Exactly solvable pieces for the mixed-spin (1, 1/2) Heisenberg model on a bond-depleted kagome lattice, J = (1, 1/2, 3/4, 1)

Spins 1 (A sites) and 1/2 (B and C sites) sit on an infinite kagome lattice with 1/3 of its bonds removed. Its 2D cell has six sites (A1, A2, B1, B2, C1, C2), and C1(1,0) is C1 shifted by (1,0) cells. Each cell's eight bonds form four symmetry classes:
class 1, J₁ = 1: A1–B2, A2–B1 (making dimers)
class 2, J₂ = 1/2: B1–C1(1,0), B2–C2(−1,1) (making dimers)
class 3, J₃ = 3/4: A1–C1, A2–C2 (making dimers)
class 4, J₄ = 1: A1–B1, A2–B2(0,−1) (making dimers)
H = Σ J Sᵢ·Sⱼ counts each bond once, with ħ = 1. Bound the ground-state energy per site, e.

Decimal bounds are rounded outwards (lower ones down, upper ones up). Gaps and percentages come from the printed numbers.

Let cₖ be the mean of ⟨S·S⟩ over class k. The classes have 1/3, 1/3, 1/3 and 1/3 bonds per site, so e = (1/3)c₁ + (1/6)c₂ + (1/4)c₃ + (1/3)c₄. An operator inequality on a small piece, averaged over its symmetry copies, constrains c₁, c₂, c₃ and c₄ in any state. Minimizing e under such constraints gives a lower bound. A piece's sites are numbered as listed, and a sum of spins shares its letter with its quantum number.

Single bonds allow −1 ≤ c₁, c₃, c₄ ≤ 1/2 for spins 1/2 and 1 and −3/4 ≤ c₂ ≤ 1/4 for spins 1/2 and 1/2, so e ≥ −25/24, with the optimum c = (−1, −3/4, −1, −1).

Stars.
(a) On the two-arm star {B1, A1, A2}, K = S₂+S₃ and T = S₁+K give S₁·K = (1/2)T(T+1) − (1/2)K(K+1) − 3/8, with minimum −3/2 at (K, T) = (2, 3/2) (next −1 at (1, 1/2), then 0 at (0, 1/2)). Its bonds 1–3 (class 1) and 1–2 (class 4) give c₁ + c₄ ≥ −3/2, which the last optimum's −2 violates.
(b) On the two-arm star {C1, B1(−1,0), A1}, K = S₂+S₃ and T = S₁+K give S₁·K = (1/2)T(T+1) − (1/2)K(K+1) − 3/8, with minimum −5/4 at (K, T) = (3/2, 1) (next −3/4 at (1/2, 0), then 1/4 at (1/2, 1)). Its bonds 1–2 (class 2) and 1–3 (class 3) give c₂ + c₃ ≥ −5/4, which the last optimum's −7/4 violates.
By c₃ ≥ −1, (a) and (b), e = (1/12)c₃ + (1/3)(c₁ + c₄) + (1/6)(c₂ + c₃) ≥ −1/12 − 1/2 − 5/24 = −19/24, now at c = (−1, −1/4, −1, −1/2).

Trial states give upper bounds.
Put B1, B2, C1 and C2 down and A1 and A2 up, reversing with each step along the first axis. Then 2 of 2, 2 of 2, 2 of 2 and 2 of 2 bonds are antiparallel, so c = (−1/2, −1/4, −1/2, −1/2) and e ≤ −1/2 = −0.5.
On each antiparallel bond of class 1, 3 or 4, with i up and j down, now apply exp(−2iθ SˣᵢSʸⱼ), and write s = sin θ, u = cos θ. These gates commute, and a partner of spin S shortens a site's mean spin by u^(2S). Summing 2S over a site's partners gives m = 3 (A1, A2), 4 (B1, B2) and 2 (C1, C2). With g = uᵐ⁻¹, a gated bond's ⟨S·S⟩ is multiplied by gᵢgⱼ + s(gᵢ + gⱼ), and any other's by u^(2S) for each partner that its ends don't share:
  c₁ = −(1/2)u⁵ − (1/2)su² − (1/2)su³
  c₂ = −(1/4)u⁶
  c₃ = −(1/2)u³ − (1/2)su − (1/2)su²
  c₄ = −(1/2)u⁵ − (1/2)su² − (1/2)su³
At s = 0.31, c ≈ (−0.66170, −0.18463, −0.71715, −0.66170) and e ≤ −0.6511.
Or isolate the two-arm star {A1, B1, B2} and the bond {C2, A2}, repeated in every cell, and leave the other spin unpolarized. Rotation-averaged ground states make all other bonds vanish. On {A1, B1, B2}, K = S₂+S₃ and T = S₁+K give S₁·K = (1/2)T(T+1) − (1/2)K(K+1) − 1, with minimum −2 at (K, T) = (1, 0). So e ≤ (−2 − 3/4)/6 = −11/24 < −0.4583.

Each row keeps the pieces above it, except in the last column. Gaps run from the exact fractions above to the −0.6511 of the gated state, relative to its magnitude.
pieces added | inequalities kept for these pieces (the strongest for each left side) | e ≥ | gap | e ≥ from these and single bonds
single bonds | 8 | −1.0417 | 60% | −1.0417
stars | 8 | −0.7917 | 22% | −0.7917
Of the inequalities kept in all rows together, six aren't printed above, as no bound in the table needs them.

So −0.7917 ≤ e ≤ −0.6511. The gated state leaves slack 0.2829 in c₃ ≥ −1, 0.1766 in (a) and 0.3482 in (b). Multiplied by 1/12, 1/3 and 1/6, that is 17%, 42% and 41% of the gap of 0.1406. With e ≤ −0.6511, the inequalities above force c₁ ≤ −0.078; c₃ ≤ −0.104; c₄ ≤ −0.078.